The kinetic energy of KBe from energy bounds alone

KBe has a bond of 3.44 Å, with z pointing from K to Be. Ĥ is the Coulomb Hamiltonian of 3 electrons in all 23 def2-SVP orbitals outside a frozen core of 20 electrons, where Hartree–Fock (ROHF) fills 7σ² 8σ¹. Its rounded integrals define a finite-basis problem, not the continuum one. Energies are in mEh, with totals counted from E(ROHF) = −613.626 Eh. The lowest spin-averaged Fock levels are 7σ −316 (85% on Be), 8σ −56 (83% on K), 9σ 29, 3π 39 (64% on Be), 10σ 70 and 4π 88 (67% on K). Percentages are uncertified weights of orbitals on atoms and, below, of vectors in excitations i → a of the ROHF determinant (only the largest are listed).

ψ is the lowest of 1134 ²A₁ states (in C₂v), and A is the kinetic energy, ½Σp² over the 3 active electrons (in Eh). Operators are projected on these states. Enclose ⟨A⟩ in ψ from the concavity of the lowest energy of Ĥ + λA, using a sharp floor under the second level and these trial states, found anew at each λ in fixed orbitals: Ritz vectors in the Hartree–Fock determinant's Krylov spaces. Bounds are rounded outwards. Widths are taken from the printed bounds; other table entries, intermediate steps and diagnostics use unrounded values.

As exceptions, the worked example's bounds on ⟨A⟩, its δ, each λ* and ratios quoted in the text come from the printed numbers. The Ritz bound U is rounded up, and Temple's L down.

Shell by shell, ROHF gives 2×0.5809 (7σ) + 0.3495 (8σ) ≈ 1.511. A's spectrum lies between A₋ = 0.14 and A₊ = 4.44. With ψ as a trial state, the lowest ²A₁ level of Ĥ + λ(A − 1.51) obeys E₀(λ) ≤ E₀(0) + λ(⟨A⟩ − 1.51). So ⟨A⟩ is enclosed by a Ritz bound U ≥ E₀(0) and Temple's L = E − σ²/(β − E) ≤ E₀(±λ), where E and σ are a trial state's mean energy and spread. β is the second level (at λ = 0, 67% 8σ → 9σ) rounded down, and is proved by an untimed Cholesky factorization after lifting the lowest state. λ is in mEh per Eh.

Krylov 8 (8 functions) has U = −47.153. At λ = 20, L = −47.4508 − 6.3781²/(−9 + 47.4508) ≈ −48.509, so ⟨A⟩ ≥ 1.51 + (−48.509 + 47.153)/20 ≈ 1.44. At λ = −20, L = −48.3872 − 4.2815²/(−4 + 48.3872) ≈ −48.801, so ⟨A⟩ ≤ 1.51 + (−47.153 + 48.801)/20 ≈ 1.60.
λ | E | σ | β | L | ⟨A⟩
−100 | −68.884 | 8.00 | −10 | −69.970 | ≤ 1.74
−50 | −53.154 | 5.53 | −4 | −53.778 | ≤ 1.65
−20 | −48.387 | 4.28 | −4 | −48.801 | ≤ 1.60
−10 | −47.578 | 4.31 | −5 | −48.014 | ≤ 1.60
−5 | −47.317 | 4.46 | −5 | −47.789 | ≤ 1.64
0 | −47.153 | 4.71 | −6 | −47.693 | –
5 | −47.085 | 5.04 | −6 | −47.705 | ≥ 1.39
10 | −47.112 | 5.45 | −7 | −47.852 | ≥ 1.44
20 | −47.451 | 6.38 | −9 | −48.509 | ≥ 1.44
50 | −50.700 | 9.30 | −16 | −53.190 | ≥ 1.38
100 | −63.062 | 13.5 | −33 | −69.140 | ≥ 1.29

Summed over excited states, the uncertified curvature −E₀″(0) is χ = 2×0.152²/89 (63% 8σ → 10σ) + 2×0.147²/120 (52% 8σ → 11σ) + 2×0.283²/361 (21% 7σ → 12σ) + 2×0.234²/370 (15% 7σ → 12σ) + … ≈ 0.00388. If the uncertainty δ = U − L(0) = 0.540 and χ stayed constant, ±λ would give a width of 2δ/λ + χλ, which is least, 0.13, at λ* = √(1.080/0.00388) ≈ 17. Of the actual 0.16, rounding aside, about 52% comes from curvature, 42% from the errors of L and the rest from the error of U. Upper bounds E cannot replace L: doing so at λ = ±0.5 would claim [1.53230, 1.53421], and miss the true 1.53147.

For each trial space, trying round λ in a range set by λ*, the excitation gap and A's spread, and with the width in units of 0.0201, the distance from ROHF's 1.5114 to the uncertified true 1.5315:
trial | dimension | ms each | δ | λ* | best λ tried | lower | upper | width
ROHF | 1 | <0.1 | no bound, as E > β | – | – | – | – | –
Krylov 2 | 2 | 3 | 140 | 270 | 50, −100 | A₋ | 3.1 | 150
Krylov 4 | 4 | 5 | 6.7 | 59 | ±50 | 1.16 | 1.78 | 31
Krylov 6 | 6 | 8 | 1.2 | 25 | ±20 | 1.39 | 1.64 | 12
Krylov 8 | 8 | 10 | 0.54 | 17 | ±20 | 1.44 | 1.60 | 8.0
Krylov 12 | 12 | 15 | 0.15 | 8.8 | ±10 | 1.495 | 1.564 | 3.4
Krylov 16 | 16 | 20 | 0.040 | 4.5 | ±5 | 1.513 | 1.549 | 1.8
Krylov 24 | 24 | 31 | 0.00026 | 0.37 | ±0.5 | 1.5299 | 1.5330 | 0.15

From Krylov 8 to Krylov 24, δ shrinks 2100-fold and the width 52-fold. The ROHF value, 1.511399, is first excluded by Krylov 16, and Krylov 24 proves that correlation in this space raises ⟨A⟩ by 0.0185 to 0.0217 Eh. Of the uncertified shift, 0.0201, changes of occupation (chiefly 7σ −0.198, 9σ +0.030, 3π +0.085, 10σ +0.019 and 4π +0.027) supply −0.0439. The other 0.0640 is off-diagonal, A_pq times the density matrix, with its largest terms from 7σ–12σ (2×0.479×0.0270 ≈ 0.026), 3π–6π (4×0.200×0.0187 ≈ 0.015) and 8σ–9σ (2×0.145×0.0450 ≈ 0.013).

Varying K–Be, with new orbitals but λ kept near its best value above, Krylov 24 gives:
K–Be | ROHF value | β − U | δ | λ | lower | upper
3.00 Å | 1.621 | 39 | 0.00050 | ±0.5 | 1.6353 | 1.6392
3.44 Å | 1.511 | 41 | 0.00026 | ±0.5 | 1.5299 | 1.5330
4.00 Å | 1.465 | 47 | 7.6×10⁻⁵ | ±0.2 | 1.4912 | 1.4929
4.60 Å | 1.452 | 53 | 2.1×10⁻⁵ | ±0.2 | 1.4832 | 1.4843
5.50 Å | 1.446 | 59 | 3.7×10⁻⁶ | ±0.2 | 1.48017 | 1.48106

So ⟨A⟩ falls at each step from 3.00 Å to 5.50 Å.